Delsarte–Yudin bounds for 15 particles on a circle with the flat-topped repulsion exp(−r⁴)

N = 15 classical particles lie on the unit circle in ℝ², and r is the chord between two. The energy E sums exp(−r⁴) over all 105 pairs, and E₀ is its minimum. Particles may coincide.

Bounds are rounded outwards (lower ones down, upper ones up). Gaps and the slack on the trial come from the printed bounds.

Write exp(−r⁴) as f(t), with t = x·y = 1 − r²/2. For a pair at the angle θ put P_k(t) = cos kθ. By the addition theorem, each structure factor S_k = 1 + (2/15) Σ_pairs P_k(t) is a sum of squares. For h = Σ c_k P_k,
E = 112.5 c₀ − 7.5 h(1) + Σ_pairs (f − h) + 7.5 Σ_(k≥1) c_k S_k,
so E₀ ≥ 112.5 c₀ − 7.5 h(1) if h ≤ f and c₁, c₂, … ≥ 0. Numerically f = 0.303 + 0.497 P₁ + 0.255 P₂ + 0.0428 P₃ − 0.0477 P₄ − 0.0434 P₅ − 0.0135 P₆ + … The negative P₄ term rules out h = f.

Linear programs find h, and interval arithmetic proves h ≤ f. The dual optimum (uncertified) gives a particle w partners at each contact point t, and its first negative S_k shows the least degree worth trying next.
degree | t (w) with w ≥ 0.01 | f(t) | lower bound | next S_k ≤ −0.002 (k ≤ 30) | seconds
1 | −0.071 (14) | 0.01 | 1.0 | S₂ = −13 | 0.08
2 | −1 (4.7), 0.321 (8.4), 1 (1) | 1×10⁻⁷, 0.158, 1 | 17.24 | S₃ = −9.6 | 0.06
3 | −0.875 (5.1), 0.167 (6.5), 1 (2.4) | 8×10⁻⁷, 0.062, 1 | 21.021 | S₆ = −5.2 | 0.07
6 | −1 (1.8), −0.778 (3.5), 0.176 (6.3), 1 (2.4) | 1×10⁻⁷, 3×10⁻⁶, 0.066, 1 | 21.127 | S₇ = −4.5 | 0.09
8 | −0.94 (3.9), −0.5 (1.6), 0.174 (6.1), 1 (2.4) | 3×10⁻⁷, 0.0001, 0.065, 1 | 21.259 | – | 0.1

The best of 300 descents puts the particles on 5 sites, to within r = 0.02: 5 sites holding 3. Pairs of sites lie at t = −0.809 (×5), 0.309 (×5). Its S_k start 0, 0, 0, 0, 15, 0. Its verified energy gives 21.259 ≤ E₀ ≤ 21.665. Random positions average 31.80, so the correlation energy (the amount that the upper bound saves) is 10.14. Relative to the correlation energy, the gap is 204% at degree 1, 44% at 2, 6.4% at 3, 5.3% at 6 and 4.0% at 8.

A short certificate is exactly
h = 0.25557 + 0.4249 P₁ + 0.2325 P₂ + 0.0677 P₃ + 0.0101 P₆ + 0.0077 P₇ + 0.0015 P₈,
with h ≤ f proved on 13 subintervals. It has h(1) = 0.99997 against f(1) = 1, so E₀ ≥ 21.251. Its slack on the trial is 0.414. From unrounded values, the S_k supply under 0.1% of that. The table shares out the rest, assigning the trial's pairs to the nearest local minimum of f − h.
t | P₁, P₂, P₃, P₆, P₇, P₈ | f | h | pairs | share of slack
−0.935 | −0.935, 0.748, −0.465, −0.568, 0.823, −0.971 | 3×10⁻⁷ | −0.00001 | 45 | 8.1%
−0.497 | −0.497, −0.506, 1, 1, −0.479, −0.524 | 0.00013 | 0.00008 | 0 | 0%
0.173 | 0.173, −0.94, −0.498, −0.503, −0.938, 0.179 | 0.06485 | 0.06472 | 45 | 91.8%
1 | 1, 1, 1, 1, 1, 1 | 1.00000 | 0.99997 | 15 | 0.1%

The same h gives E₀ ≥ 0.127785N² − 0.499985N for every N.
N | lower | trial's sites × occupancy | upper
13 | 15.095 | 3×3 + 2×2 | 15.702
14 | 18.046 | 4×3 + 1×2 | 18.612
15 | 21.251 | 5×3 | 21.665
16 | 24.713 | 4×4 | 25.173
17 | 28.430 | 2×4 + 3×3 | 29.300

Must particles come close? If all pairs have r ≥ r₀, h ≤ f is only needed there, and degree 30 gives E ≥ 21.273 for r₀ = 0.02, E ≥ 21.346 for r₀ = 0.05 and E ≥ 21.919 for r₀ = 0.1. The last exceeds the upper bound, so every ground state has a pair with r < 0.1.